Ground-state bootstrap of two coupled Kerr oscillators

Bosonic modes a and b have, with no cut-off on the number of quanta,
  H = a†²a² − 3a†a + b†²b² − 3b†b + 0.25(a†b + b†a).
Bound its lowest eigenvalue E₀ on both sides.

Bounds, including derived ones, are rounded outwards (lower ones down, upper ones up). Widths, growth factors and percentages come from the printed numbers.

H conserves a†a + b†b. Means are taken in a ground state, averaged over all phase rotations that fix H, (a, b) → (b, a) and complex conjugation, so they are real. The equations of motion are
  [a, H] = 2a†a² − 3a + 0.25b
  [b, H] = 2b†b² + 0.25a − 3b
No operator lowers the ground energy, so ⟨O†[H, O]⟩ ≥ 0:
  O = a: −2⟨a†²a²⟩ + 3⟨a†a⟩ − 0.25⟨b†a⟩ ≥ 0
  O = a†: 2⟨a†²a²⟩ + ⟨a†a⟩ + 0.25⟨b†a⟩ − 3 ≥ 0
  O = a†a: −0.25⟨b†a⟩ ≥ 0
  O = a†b: 2⟨a†²b†a²b⟩ − 2⟨a†b†²ab²⟩ − 0.25⟨a†b†a²⟩ + 4⟨a†b†ab⟩ + 0.25⟨b†²ab⟩ − 2⟨b†²b²⟩ − 0.25⟨b†a⟩ ≥ 0

For a short certificate, H equals −8.47 + Σ v†Gv, where the positive pivots of G's Gaussian elimination show that it is a sum of squares:
  v = (b†b, b†a, a†b, a†a, 1), G = [0.98, 0.086, −0.103, −0.029, −2; 0.086, 0.02, −0.017, −0.103, 0.04; −0.103, −0.017, 0.02, 0.086, 0.038; −0.029, −0.103, 0.086, 0.98, −2; −2, 0.04, 0.038, −2, 8.47], pivots ≈ 0.98, 0.012, 0.0041, 0.083, 0.049
    v†Gv = 0.98a†²a² − 0.017(a†²ab + a†b†a²) − 0.017(a†²b² + b†²a²) − 0.018a†b†ab − 0.017(a†b†b² + b†²ab) + 0.98b†²b² − 3a†a + 0.25(a†b + b†a) − 3b†b + 8.47
  v = (b², ab, a²), G = [0.02, 0.017, 0.017; 0.017, 0.018, 0.017; 0.017, 0.017, 0.02], pivots ≈ 0.020, 0.0036, 0.0037
    v†Gv = 0.02a†²a² + 0.017(a†²ab + a†b†a²) + 0.017(a†²b² + b†²a²) + 0.018a†b†ab + 0.017(a†b†b² + b†²ab) + 0.02b†²b²
So E₀ ≥ −8.47. With squares only, the optimum has ⟨(a†a + b†b − 4)(a†a + b†b − 5)⟩ = −0.12, which no whole number of quanta allows. Imposing the sign of such products, near the mean numbers that diagonalization gives for the Kerr modes and their total, closes 17% of its distance from the best upper bound found below.

By themselves, squares O†O with O above degree 2 add nothing, since their leading terms can't cancel. They count in the rows that impose both ⟨O†O⟩ ≥ 0 and ⟨O†[H, O]⟩ ≥ 0, which do not use the products. The table has the least and greatest ⟨H⟩ that the constraints allow, for all O up to a degree, from exactly checked semidefinite duals. The width between them is relative to 3.05, the best upper bound's gain over the best coherent state, whose energy is about −5.281.

constraints | free moments | lower | upper | width | seconds
squares only | 6 | −8.3839 | none | — | 0.07
squares and such products | 6 | −8.3740 | none | — | 0.08
both, degree 2 | 10 | −8.369 | −2.45 | 1.9 | 0.1
both, degree 3 | 17 | −8.345 | −7.76 | 0.19 | 0.3
both, degree 4 | 25 | −8.32657652 | −7.93 | 0.13 | 0.5
both, degree 5 | 35 | −8.32657652 | −8.32657651 | 3.3×10⁻⁹ | 2

A trial state with 30 oscillator states a mode gives E₀ ≤ −8.32657651. With constraints left out at degree 4, each bound's distance from the opposite end of the best interval, [−8.32657652, −8.32657651], grows by the factor in brackets:

restriction | lower | upper
O above degree 2 only annihilates | −8.369 (×4.2×10⁶) | −2.45 (×15)
O above degree 2 has at most one creation operator | −8.338 (×1.1×10⁶) | −3.34 (×13)
no O above degree 2 mixes modes | −8.356 (×2.9×10⁶) | −7.40 (×2.3)
⟨O†[H, O]⟩ ≥ 0 only to degree 3, stationarity kept | −8.32657652 (×1.0) | −7.88 (×1.1)
⟨O†O⟩ only to degree 3 | −8.339 (×1.2×10⁶) | −7.89 (×1.1)

With ⟨H⟩ at most the trial state's energy, the constraints bound other means, beside uncertified values.

mean of | certified at degree 4 | an optimum with squares only
a†a | [1.99999, 2.00001] | 2.07
a†²a² | [2.12623, 2.12624] | 2.35
a†b + b†a | [−2.31621, −2.31620] | −2.57
a†b†ab | [3.87376, 3.87377] | 4.17

The best coherent state, rounded to a = −1.3 and b = 1.3, gives E₀ ≤ −5.272. On the Fock states |0, 4⟩, |1, 3⟩, |2, 2⟩, |3, 1⟩, |4, 0⟩,
  H = [0, 0.5, 0, 0, 0; 0.5, −6, 0.25√6, 0, 0; 0, 0.25√6, −8, 0.25√6, 0; 0, 0, 0.25√6, −6, 0.5; 0, 0, 0, 0.5, 0],
and the vector (0.02, −0.27, 1, −0.27, 0.02) gives E₀ ≤ −8.32632. The ratio ⟨a†²a²⟩/⟨a†a⟩² is in [0.5315, 0.5316], so the number distribution is narrower than Poisson's. The covariance of a†a and b†b is negative, in [−0.12629, −0.12619].